Barta bounds for the 1sσ level of ClH¹⁷⁺ at R = 0.1

An electron in ℝ³ has H = −½Δ − 17/r_A − 1/r_B in atomic units, with A and B fixed 0.1 apart. With ξ = (r_A+r_B)/0.1 and η = (r_B−r_A)/0.1, 1sσ is f(ξ)g(η), where f has no node and g has no node. We enclose its energy E without any integral.

Bounds are rounded outwards (lower ones down, upper ones up). Gaps come from the printed bounds.

The atomic ψ = exp(−17r_A) has Hψ/ψ = −289/2 − 1/r_B, which has no floor. With both cusps, exp(−17r_A − r_B) has Hψ/ψ = −145 − 17cos θ, where AB subtends θ at the electron, so −162 ≤ E ≤ −128.

For E = −200p², 2r_Ar_B(H−E) acts on fg as the sum of
X = −(ξ²−1)∂² − 2ξ∂ + p²(ξ²−1) − 1.8ξ and Y = −(1−η²)∂² + 2η∂ + p²(1−η²) − 1.6η.
X's lowest eigenvalue α and Y's lowest β grow with p and cancel at 1sσ, so α + β ≥ 0 at some p proves E ≥ −200p². By Barta's inequality they lie within the ranges of Xf/f and Yg/g for positive trial functions.

From below, take p = 0.88, t = (ξ−1)/(ξ+1) in [0,1), and f = (ξ+1)^(0.023) e^(−0.88ξ). Then Xf/f has the term (1.76×1.023 − 1.8)ξ ≥ 0.00048, and the rest is −0.0635 − 0.0005t, which runs from −0.0635 at t = 0 to −0.0640 at 1. Adding the ξ term's 0.00048, α ≥ −0.064.
Put g = exp(∫v dη) with v = 0.804 + 0.037η. Then Yg/g = 0.7744 − 1.6η − 0.7744η² − (1−η²)(0.6834 + 0.0595η + 0.0014η²) + 2η(0.804 + 0.037η)
= 0.0910 − 0.0515η − 0.0184η² + 0.0595η³ + 0.0014η⁴,
whose turning and end values are 0.0660 at η = −1, 0.1051 at −0.45, 0.0663 at 0.64 and 0.0820 at 1. So β ≥ 0.066, α + β ≥ 0.002, and E ≥ −200(0.88)² ≥ −154.9. Here and below, coefficients are shown rounded, but each step and value uses the exact ones.

From above, take p = 0.873, and f = (ξ+1)^(0.03) e^(−0.873ξ). Then Xf/f has the term (1.746×1.03 − 1.8)ξ ≤ −0.00162, and the rest is −0.0824 − 0.0009t, which runs from −0.0824 at t = 0 to −0.0833 at 1. Adding the ξ term's −0.00162, α ≤ −0.084.
Put g = exp(∫v dη) with v = 0.82 + 0.02η. Then Yg/g = 0.7621 − 1.6η − 0.7621η² − (1−η²)(0.6924 + 0.0328η + 0.0004η²) + 2η(0.82 + 0.02η)
= 0.0697 + 0.0072η − 0.0301η² + 0.0328η³ + 0.0004η⁴,
whose turning and end values are 0.0000 at η = −1, 0.0702 at 0.16, 0.0699 at 0.44 and 0.0800 at 1. So β ≤ 0.080, α + β ≤ −0.004, and E ≤ −200(0.873)² ≤ −152.4.

At p = 0.88, β's floor 0.066 becomes −1.53 without the coefficient 0.804 and −0.01 without the coefficient 0.037. Without (ξ+1)^(0.023), Xf/f would fall like −0.04ξ and give no bound.

Tuning p and the polynomials in the two exponents, of the listed degrees in t and η, gives these bounds on E. It starts from a fit to the finite-difference results below. The slack is how far the floors lie under α and β at the true p.
degrees | lower | upper | gap/(−E) | slack under α, β | time
0, 0 | −499 | −49 | 293% | 0.0006, 2 | 4 ms
0, 1 | −162.1 | −152.5 | 6.2% | 0.0006, 0.07 | 30 ms
1, 2 | −154.6 | −153.3 | 0.85% | 2×10⁻⁵, 0.01 | 80 ms
1, 3 | −153.84 | −153.62 | 0.14% | 2×10⁻⁵, 0.002 | 70 ms
2, 4 | −153.712 | −153.683 | 0.019% | <10⁻⁶, 0.0002 | 70 ms
3, 6 | −153.69575 | −153.69560 | 9.8×10⁻⁵% | <10⁻⁶, <10⁻⁶ | 0.1 s

Finite differences, uncertified, give E ≈ −153.696 and α = −β ≈ −0.07354. At degree 2, the best Yg/g touches its floor at −1.00 (weight 0.15) and 0.65 (weight 0.85), the weights being the Lagrange multipliers of the search for the highest floor. As a distribution these have ⟨η⟩ = 0.40 and ⟨η²⟩ = 0.51, against the true 0.47 and 0.43.